Contact forces on a line: energy bounds for AAABC with masses 1 : 1 : 3

Particles on a continuous line, at zero total momentum, have H = Σpᵢ²/2mᵢ − Σgᵢⱼ δ(xᵢ − xⱼ), with ħ = 1, masses m_A = 1, m_B = 1 and m_C = 3, and couplings g_AA = 0, g_AB = 3, g_AC = 1 and g_BC = 2. Like particles are bosons. Bound the bottom E of the spectrum of AAABC, and test its stability.

Bounds given as decimals are rounded outwards (lower ones down, upper ones up), and decimal values of ε down. Percentages come from the printed numbers.

Pairs. If the kinetic energy is shared out as Σaᵢⱼpᵢⱼ², with pᵢⱼ conjugate to xᵢ − xⱼ, each attractive pair contributes at least −g²/4a. With μ the reduced mass, the naive a = 1/(8μ) drops the pairs' overall motion, and Hall and Post's a = (mᵢ + mⱼ)/(2μΣm) does not. Their optimized version also mixes spectators' momenta into each pᵢⱼ (particles are numbered alphabetically). Percentages are gaps to the best upper bound, relative to its size.
The attractive pairs AB, AC and BC get a = (1/4, 1/6, 1/6) and E ≥ 3 × (−9) + 3 × (−3/2) − 6 = −75/2 (179%), or a = (2/7, 8/21, 8/21) and E ≥ 3 × (−63/8) + 3 × (−21/32) − 21/8 = −903/32 (110%). With p₁₄ = (p₁ − p₄)/2 − (38/163)(p₂ + p₃) − (28/163)p₅, p₁₅ = (p₁ − p₅)/2 − (39/161)(p₂ + p₃) − (29/161)p₄ and p₄₅ = (p₄ − p₅)/2 − (1/105)(p₁ + p₂ + p₃), the shares can be a = (0.6973, 0.2270, 0.3715), rounded down, and E ≥ −15.68 (16%).

Orderings. Cut space into the orderings of the particles, and split each contact's g into shares y and y′ for the two orderings that meet there. In one ordering, give the particles numbers u that step up by y from left to right. Completing the squares |∂ᵢΨ + 2mᵢuᵢΨ|², with Σmu shifted to 0, absorbs those shares and leaves the energy ε = −2[Σmu² − (Σmu)²/Σm], so E ≥ min ε. One choice is y = g/2. Another is Barta's, 2mᵢuᵢ = −∂ᵢ ln ψ for ψ = exp(−Σκᵢⱼ|xᵢ − xⱼ|) with κ = μg, and then ε is ψ's local energy. Mirror images are counted together.
Here κ = 0 (AA), 3/2 (AB), 3/4 (AC) and 3/2 (BC).
ordering | ε for y = g/2 | 2mu from ψ | its ε
AAABC | −132/7 | −9/4, −9/4, −9/4, 3, 15/4 | −231/16
AAACB | −24/7 | −9/4, −9/4, −9/4, 3/4, 6 | −411/16
AABAC | −222/7 | −9/4, −9/4, 0, 3/4, 15/4 | −123/16
AABCA | −132/7 | −9/4, −9/4, 0, 9/4, 9/4 | −135/16
AACAB | −62/7 | −9/4, −9/4, −3/4, −3/4, 6 | −375/16
AACBA | −96/7 | −9/4, −9/4, −3/4, 3, 9/4 | −195/16
ABAAC | −150/7 | −9/4, −3, 3/4, 3/4, 15/4 | −159/16
ABACA | −174/7 | −9/4, −3, 3/4, 9/4, 9/4 | −171/16
ACAAB | −54/7 | −9/4, −9/4, −3/4, −3/4, 6 | −351/16
BAAAC | −6 | −6, 3/4, 3/4, 3/4, 15/4 | −339/16
Halving is limited by AABAC, where u = (0, 0, 3/2, 3, 7/2) and E ≥ −2[48 − 15²/7] = −222/7 (136%). Barta's choice is limited by AAACB, and gives E ≥ −411/16 (91%).

Best shares. Maximizing min ε, with y + y′ ≥ g at each contact, is a convex problem, whose solution is rounded here. The last column compares its multipliers with the orderings' probabilities in the best one-term trial state, each rounded so that they add up to 1.
ordering | y | ε | probability
AAABC | 0, 0, 1.99, 0.03 | −13.89 | 0.073 / 0.076
AAACB | 0, 0, 1.04, 1.97 | −13.88 | 0.090 / 0.065
AABAC | 0, 1.16, 1.01, 0.13 | −13.95 | 0.079 / 0.098
AABCA | 0, 1.29, 0.68, 0.87 | −13.95 | 0.140 / 0.160
AACAB | 0, 0.8, −0.04, 2.44 | −13.92 | 0.110 / 0.082
AACBA | 0, 0.98, 1.32, 0.56 | −13.96 | 0.149 / 0.154
ABAAC | 0.39, 1.84, 0, 0.25 | −13.95 | 0.074 / 0.091
ABACA | 0.48, 1.71, 0.02, 0.75 | −13.94 | 0.133 / 0.148
ACAAB | 0.61, 0.2, 0, 2.52 | −13.91 | 0.098 / 0.078
BAAAC | 2.61, 0, 0, 0.39 | −13.95 | 0.054 / 0.048
So E ≥ −13.96, and with six decimals in y, E ≥ −13.93 (3.5%, 0.1 s).

Upper bounds. The state exp(−Σ c × gap between neighbours) is continuous if each rate c depends only on the two groups that the gap separates, and an ordering then has weight Π1/c, as does its mirror image.
Barta's ψ has c = 9/4 (A|AABC), 6 (B|AAAC), 15/4 (C|AAAB), 9/2 (AA|ABC), 21/4 (AB|AAC), 9/2 (AC|AAB) and 27/4 (BC|AAA), and the weighted mean of its ε gives E ≤ −12.91. Rates (2.7, 5.1, 4.4, 4.9, 5.3, 5.1, 6.6) give −13.36, and a sum of six such terms gives −13.46 (6.1 s).

Result. The same method bounds the fragments, whose energies are the break-up thresholds. For the whole cluster, −13.93 ≤ E ≤ −13.46. The thresholds obey E(AABC) ≥ −9.51, E(AAAB) ≥ −7.60, E(ABC) + E(AA) ≥ −5.33 and E(AAB) + E(AC) ≥ −5.20, and the rest are no lower than the last, so AAABC is stable by at least 3.9.